The critical coupling of a confined well on the line

(a) A particle on the line is kept in |x| < 1, with ∂ψ/∂n = −2ψ at |x| = 1. It has H = p² − λv, with ħ = 1 and v = 1 − |x|. Enclose the coupling λ₁ above which it has a negative level.
(b) As in (a), with v = 1 − x².
(c) As in (a), with v = 1 − |x|³.

Bounds are rounded outwards (lower ones down, upper ones up), and β is rounded up. Gaps and percentages come from the rounded numbers as printed.

(a) The lowest state f is even, so work on 0 < x < 1. The wall sets f′(1) = −2f(1). Let G invert f ↦ −f″; here Gxⁿ = ((n + 4)/2 − xⁿ⁺²)/((n + 1)(n + 2)). Then 1/λ₁ is the top eigenvalue of the positive Birman–Schwinger operator K = Gv. The trace of K is (Gv)(0) = 1 − 5/12 = 7/12, so λ₁ ≥ 12/7 > 1.7142857.

For f > 0 and g = Kf, −g″ = vf, so Barta's inequality and the Rayleigh quotient of g give inf f/g ≤ λ₁ ≤ ∫vfg/∫vg². Integrals use ∫xⁿ = 1/(n + 1) with the weight.

With f = 1, vf = 1 − x and g = (1/12)h, where h = 7 − 6x² + 2x³.
  (7 − 6x² + 2x³)(f/g − 12/7) = 72x²/7 − 24x³/7 = x²(72/7 − 24x/7) ≥ 0
  ∫vfh = 7 − 7/2 − 2 + 2 − 2/5 = 31/10
  ∫vh² = 49 − 49/2 − 28 + 28 + 8/5 − 10 + 4 − 1/2 = 98/5
So λ₁ ≥ 12/7 > 1.7142857 and λ₁ ≤ 12·(31/10)/(98/5) = 93/49 < 1.8979592.

With f = 7 − 6x² + 2x³, vf = 7 − 7x − 6x² + 8x³ − 2x⁴ and g = (1/60)h, where h = 223 − 210x² + 70x³ + 30x⁴ − 24x⁵ + 4x⁶.
  (223 − 210x² + 70x³ + 30x⁴ − 24x⁵ + 4x⁶)(f/g − 420/223) = 7920x²/223 − 2640x³/223 − 12600x⁴/223 + 10080x⁵/223 − 1680x⁶/223 = x²(1 − x)[(1680/223)x(x − 5/2)² + (6840/223 − 6300x/223)] + 1080x²/223 ≥ 0
  ∫vfh = 1561 − 1561/2 − 936 + 936 + 534/5 − 413 + 996/7 + 27 − 92/3 + 8 − 8/11 = 1432643/2310
  ∫vh² = 49729 − 49729/2 − 31220 + 31220 + 5252 − 16264 + 4884 + 5049/2 − 6140/3 + 326 + 1696/11 − 84 + 16 − 8/7 = 4533461/231
So λ₁ ≥ 420/223 > 1.8834080 and λ₁ ≤ 60·(1432643/2310)/(4533461/231) < 1.8960918.

By the trace, K's other eigenvalues are at most 7/12 − 85537/162186 ≤ 0.056 = β. This f has ∫vf² = 49 − 49/2 − 28 + 28 + 8/5 − 10 + 4 − 1/2 = 98/5, and Temple's inequality for K gives λ₁ ≥ (∫vfg − β∫vf²)/(∫vg² − β∫vfg) = (1432643/138600 − 0.056·(98/5))/(4533461/831600 − 0.056·(1432643/138600)) > 1.8960803.

So 1.8960803 ≤ λ₁ ≤ 1.8960918, a gap of 0.00061% of λ₁ itself. Numerically (uncertified) λ₁ ≈ 1.89608606. On the same scale the lower bounds 1.7142857, 1.7142857, 1.8834080 and 1.8960803 miss it by 9.6%, 9.6%, 0.67% and 0.00030%, and the upper bounds 1.8979592 and 1.8960918 by 0.099% and 0.00030%.

(b) The trace of K is (Gv)(0) = 1 − 1/4 = 3/4, so λ₁ ≥ 4/3 > 1.3333.

With f = 1, vf = 1 − x² and g = (1/12)h, where h = 9 − 6x² + x⁴.
  (3 − x²)²(f/g − 4/3) = 8x² − 4x⁴/3 = x²(8 − 4x²/3) ≥ 0
  ∫vfh = 9 − 5 + 7/5 − 1/7 = 184/35
  ∫vh² = 81 − 63 + 162/5 − 66/7 + 13/9 − 1/11 = 146656/3465
So λ₁ ≥ 4/3 > 1.3333 and λ₁ ≤ 12·(184/35)/(146656/3465) = 6831/4583 < 1.4906.

By the trace, K's other eigenvalues are at most 3/4 − 4583/6831 ≤ 0.08 = β. This f has ∫vf² = 1 − 1/3 = 2/3, and Temple's inequality for K gives λ₁ ≥ (∫vfg − β∫vf²)/(∫vg² − β∫vfg) = (46/105 − 0.08·(2/3))/(9166/31185 − 0.08·(46/105)) > 1.4862.

So 1.4862 ≤ λ₁ ≤ 1.4906, a gap of 0.30% of λ₁ itself. Numerically (uncertified) λ₁ ≈ 1.48877. On the same scale the lower bounds 1.3333, 1.3333 and 1.4862 miss it by 10%, 10% and 0.17%, and the upper by 0.12%.

(c) The trace of K is (Gv)(0) = 1 − 7/40 = 33/40, so λ₁ ≥ 40/33 > 1.2121.

With f = 1, vf = 1 − x³ and g = (1/40)h, where h = 33 − 20x² + 2x⁵.
  (33 − 20x² + 2x⁵)(f/g − 40/33) = 800x²/33 − 80x⁵/33 = x²(1 − x)(80/33 + 80x/33 + 80x²/33) + 240x²/11 ≥ 0
  ∫vfh = 33 − 20/3 − 33/4 + 11/3 − 2/9 = 775/36
  ∫vh² = 1089 − 440 − 1089/4 + 80 + 242 − 60 − 44/3 + 84/11 − 2/7 = 583445/924
So λ₁ ≥ 40/33 > 1.2121 and λ₁ ≤ 40·(775/36)/(583445/924) < 1.3638.

By the trace, K's other eigenvalues are at most 33/40 − 350067/477400 ≤ 0.092 = β. This f has ∫vf² = 1 − 1/4 = 3/4, and Temple's inequality for K gives λ₁ ≥ (∫vfg − β∫vf²)/(∫vg² − β∫vfg) = (155/288 − 0.092·(3/4))/(116689/295680 − 0.092·(155/288)) = 81928/60265 > 1.3594.

So 1.3594 ≤ λ₁ ≤ 1.3638, a gap of 0.32% of λ₁ itself. Numerically (uncertified) λ₁ ≈ 1.36195. On the same scale the lower bounds 1.2121, 1.2121 and 1.3594 miss it by 11%, 11% and 0.19%, and the upper by 0.14%.